The transverse-field Ising model on a cuboctahedron with capped squares, at Γ = 1

With Pauli matrices on 18 sites, H = C − Γ Σ Xᵢ and C = Σ J ZᵢZⱼ over 48 bonds:
J = 2 on the path 1–2–…–6, the path 9–10–…–13, 1–6, 1–13, 1–17, 3–9, 3–16, 5–7, 5–8, 7–12, 8–10, 10–15, 12–14, 14–18, 15–18, 16–18, 17–18
J = 1 on the path 13–14–…–17, 2–4, 2–6, 2–16, 2–17, 4–6, 4–8, 4–9, 6–7, 6–13, 7–8, 7–11, 7–13, 8–9, 8–11, 9–15, 9–16, 11–14, 11–15, 13–17, 14–17
Bound the lowest energy E₀.

Bounds are rounded outwards (lower ones down, upper ones up), and the values g(b) are rounded down before they are summed. Errors come from the printed bounds.

C is least, −24, in 2050 configurations, such as {1,4,7,10,14,16} down, which frustrates 2–3, 2–6, 2–17, 3–9, 5–6, 5–8, 6–13, 8–9, 8–11, 9–15, 11–12, 11–15, 12–13, 13–17, 15–18, 17–18. So −24 − 18×1 = −42 ≤ E₀ ≤ −24. Give each site half of its bonds' energy, of size at most ½Σ|J|. Xᵢ anticommutes with that, so E₀ ≥ −18×√(1² + 4²) ≥ −74.216. That ignores frustration. Sharing out only 0.1C, and bounding the rest by C's minimum, E₀ ≥ −0.9×24 − 18×√(1² + 0.4²) ≥ −40.987.

No off-diagonal element is positive, so E₀ ≥ min Hψ/ψ over configurations, for any ψ > 0 (Barta). Take ψ = r^(C/2) with r = 0.8. If flipping site i raises C by 2bᵢ, then Hψ/ψ = Σ g(bᵢ) with g(b) = −b/2 − 0.8ᵇ, which is at least −4.168 at b = 8, −3.263 at 6, −2.41 at 4, −1.64 at 2, −1 at 0, −0.563 at −2, −0.442 at −4, −0.815 at −6, −1.961 at −8. The worst configuration at 7 of the 21 values of C:
C | configurations | down spins of the worst | Hψ/ψ
−24 | 2050 | {1,4,7,10,14,16} | 6g(8) + 12g(0) ≥ −37.008
−20 | 5280 | {1,3,4,6,7,8,10,12,14,15} | 2g(8) + 2g(6) + 3g(4) + 2g(2) + 7g(0) + 2g(−2) ≥ −33.498
−16 | 16,752 | {2,5,9,11,13,14} | 3g(8) + 2g(6) + 2g(4) + 7g(0) + 2g(−2) + 2g(−4) ≥ −32.86
4 | 29,376 | {2,4,7,9,11} | 4g(6) + 2g(4) + 4g(0) + g(−2) + 3g(−4) + 3g(−6) + g(−8) ≥ −28.167
16 | 13,152 | {1,3,4,7} | 2g(8) + 2g(4) + g(2) + 2g(0) + 2g(−2) + 4g(−4) + g(−6) + 4g(−8) ≥ −28.349
32 | 1728 | {1,3,4} | g(8) + 2g(4) + g(2) + 2g(−2) + 4g(−4) + g(−6) + 7g(−8) ≥ −28.064
72 | 2 | {} | 18g(−8) ≥ −35.298
The other 14 values of C give at least −32.569, so Barta's bound is E₀ ≥ −37.008.

The eigenvector certifies −33.12551 ≤ E₀ ≤ −33.12550. It has mean X ≈ 0.61, and weight ≈ 0.73 on the 2050 minima of C. Optimized Barta and Rayleigh bounds, with sizes counted after symmetry, and errors from that upper end relative to the 9.1255 that it gains below −24:
  log ψ ∝ C (1 parameter, 0.3 s): −36.991 (42%) and −32.286 (9.2%)
  a weight per bond (2 parameters, 0.3 s): −36.991 (42%) and −32.289 (9.2%)
  + ZᵢZⱼ at distance 2 (6 parameters, 0.6 s): −34.482 (15%) and −32.944 (2.0%)
  + all ZᵢZⱼ (9 parameters, 0.6 s): −34.243 (12%) and −33.031 (1.0%)
  + any function of each bᵢ (17 parameters, 1 s): −33.559 (4.8%) and −33.090 (0.39%)
Minimizing ⟨H⟩ subject only to ⟨O†O⟩ ≥ 0 needs no enumeration. It gives −39.095 (65%; 29 moments) with O spanned by 1 and single Paulis, −36.077 (32%; 77 moments, 0.1 s) with bond ZZ too and −33.608 (5.3%; 615 moments, 7 s) with all bond strings.

The two simple lower bounds at other fields, each retuned, with wC shared out among the sites and the rest bounded by C's minimum:
Γ | w | anticommutation ≥ | r | Barta ≥ | E₀ ≤
0.25 | 0 | −28.50 | 0.68 | −27.07 | −25.92
3 | 0.25 | −74.93 | 0.8886 | −67.00 | −61.40
10 | 0.9 | −193.71 | 0.9561 | −185.90 | −182.68